The magnetization curve of the spin-½ Heisenberg bond-alternating diamond chain

Each cell n ∈ ℤ has spins aₙ, bₙ and cₙ of length ½ (ħ = 1), and

H = H₀ − h Sᶻ_total, with H₀ = Σₙ [aₙ·bₙ + aₙ·cₙ − 2 (bₙ·aₙ₊₁ + cₙ·aₙ₊₁) + 0.75 bₙ·cₙ].

Bound M, the ground state's Sᶻ per cell, for h ≥ 0.

Bounds on energies, M and h are rounded outwards (lower ones down, upper ones up). Widths come from the printed bounds.

Let e(h) be the ground-state energy per cell. At h = 0.8, the translates of

K = a₁·b₁ + a₁·c₁ − 2 b₁·a₂ − 2 c₁·a₂ + 0.75 b₁·c₁ − 1.25 aᶻ₁ + 0.45 aᶻ₂ − 0.8 bᶻ₁ − 0.8 cᶻ₁

add up to H. The sectors of K begin at 0.8875 for total Sᶻ = −2 (1 state), −1.637 for −1 (4), −1.899 for 0 (6), −1.9485 for 1 (4) and −1.5125 for 2 (1). So e(0.8) ≥ −1.949.

Below, L ≤ e comes in the same way from clusters of up to ten spins, with the best added operator that cancels between translates. These are separate certificates, which are not printed, and L(0.8) = −1.817 improves on the bound from K. A matrix-product state with ⟨H₀⟩ ≤ ε and magnetization m (both rounded safely) gives e ≤ U = ε − hm, rounded up. Reversing all spins shows that M ≥ 0 for h > 0. A ground state at h is a trial state at h′, so (h′ − h)M ≤ U(h) − L(h′), and the best h′ on each side gives the last column. A cluster certificate proves M = 1.5 for h > 1.387.

h | ε | m | U | L | proved M
0 | −1.5606 | 0 | −1.5606 | −1.589 | within ±0.16
0.2 | −1.5482 | 0.1072 | −1.5696 | −1.592 | 0 to 0.30
0.4 | −1.4933 | 0.288 | −1.6085 | −1.628 | 0.08 to 0.49
0.6 | −1.3912 | 0.4916 | −1.6861 | −1.706 | 0.29 to 0.66
0.8 | −1.2683 | 0.6633 | −1.7989 | −1.817 | 0.46 to 0.86
1 | −1.0688 | 0.8846 | −1.9534 | −1.97 | 0.68 to 1.07
1.2 | −0.7951 | 1.1329 | −2.1545 | −2.167 | 0.92 to 1.29
1.4 | −0.3125 | 1.5 | −2.4125 | −2.4125 | 1.5

The trial magnetization rises at every step of this grid until it saturates.

At h = 0.6, the rows 0.4 and 0.8 give (−1.628 + 1.6861)/0.2 ≤ M ≤ (−1.6861 + 1.817)/0.2. That interval depends on the cluster (a run of sites in the order a₁, b₁, c₁, a₂, …) as follows. The row a₁…a₂ beats the −1.949 of K on the same cluster, because K has only simple weights and no other added operator.

best of up to three clusters of each length, by the sum of both L | L(0.4) | L(0.8) | M(0.6) | width, as a part of saturation | time
a₁…a₂ | −1.762 | −1.935 | 0 to 1.25 | 83% | 0.04 s
b₁…c₂ | −1.731 | −1.9 | 0 to 1.07 | 71% | 0.07 s
a₁…c₂ | −1.699 | −1.885 | 0 to 1.00 | 67% | 0.1 s
a₁…a₃ | −1.666 | −1.842 | 0.10 to 0.78 | 45% | 0.2 s
b₁…c₃ | −1.643 | −1.832 | 0.21 to 0.73 | 35% | 0.4 s
b₁…a₄ | −1.634 | −1.826 | 0.26 to 0.70 | 29% | 1 s
first table (up to 10 spins) | −1.628 | −1.817 | 0.29 to 0.66 | 25% | 11 s

The rounded table can't prove an exactly flat plateau, but it limits how wide one can be. A state of magnetization M has ⟨H₀⟩ ≥ L + hM for every row of the first table. To be a ground state it must lie at or below every trial energy, which is possible only between the fields listed here for chosen values of M.

M | ⟨H₀⟩ ≥ | lowest h | highest h
0 | −1.589 | 0 | (−1.4933 + 1.589)/0.288 ≤ 0.34
1/2 | −1.406 | (−1.406 + 1.4933)/(0.5 − 0.288) ≥ 0.41 | (−1.2683 + 1.406)/(0.6633 − 0.5) ≤ 0.85
1 | −0.967 | (−0.967 + 1.2683)/(1 − 0.6633) ≥ 0.89 | (−0.7951 + 0.967)/(1.1329 − 1) ≤ 1.30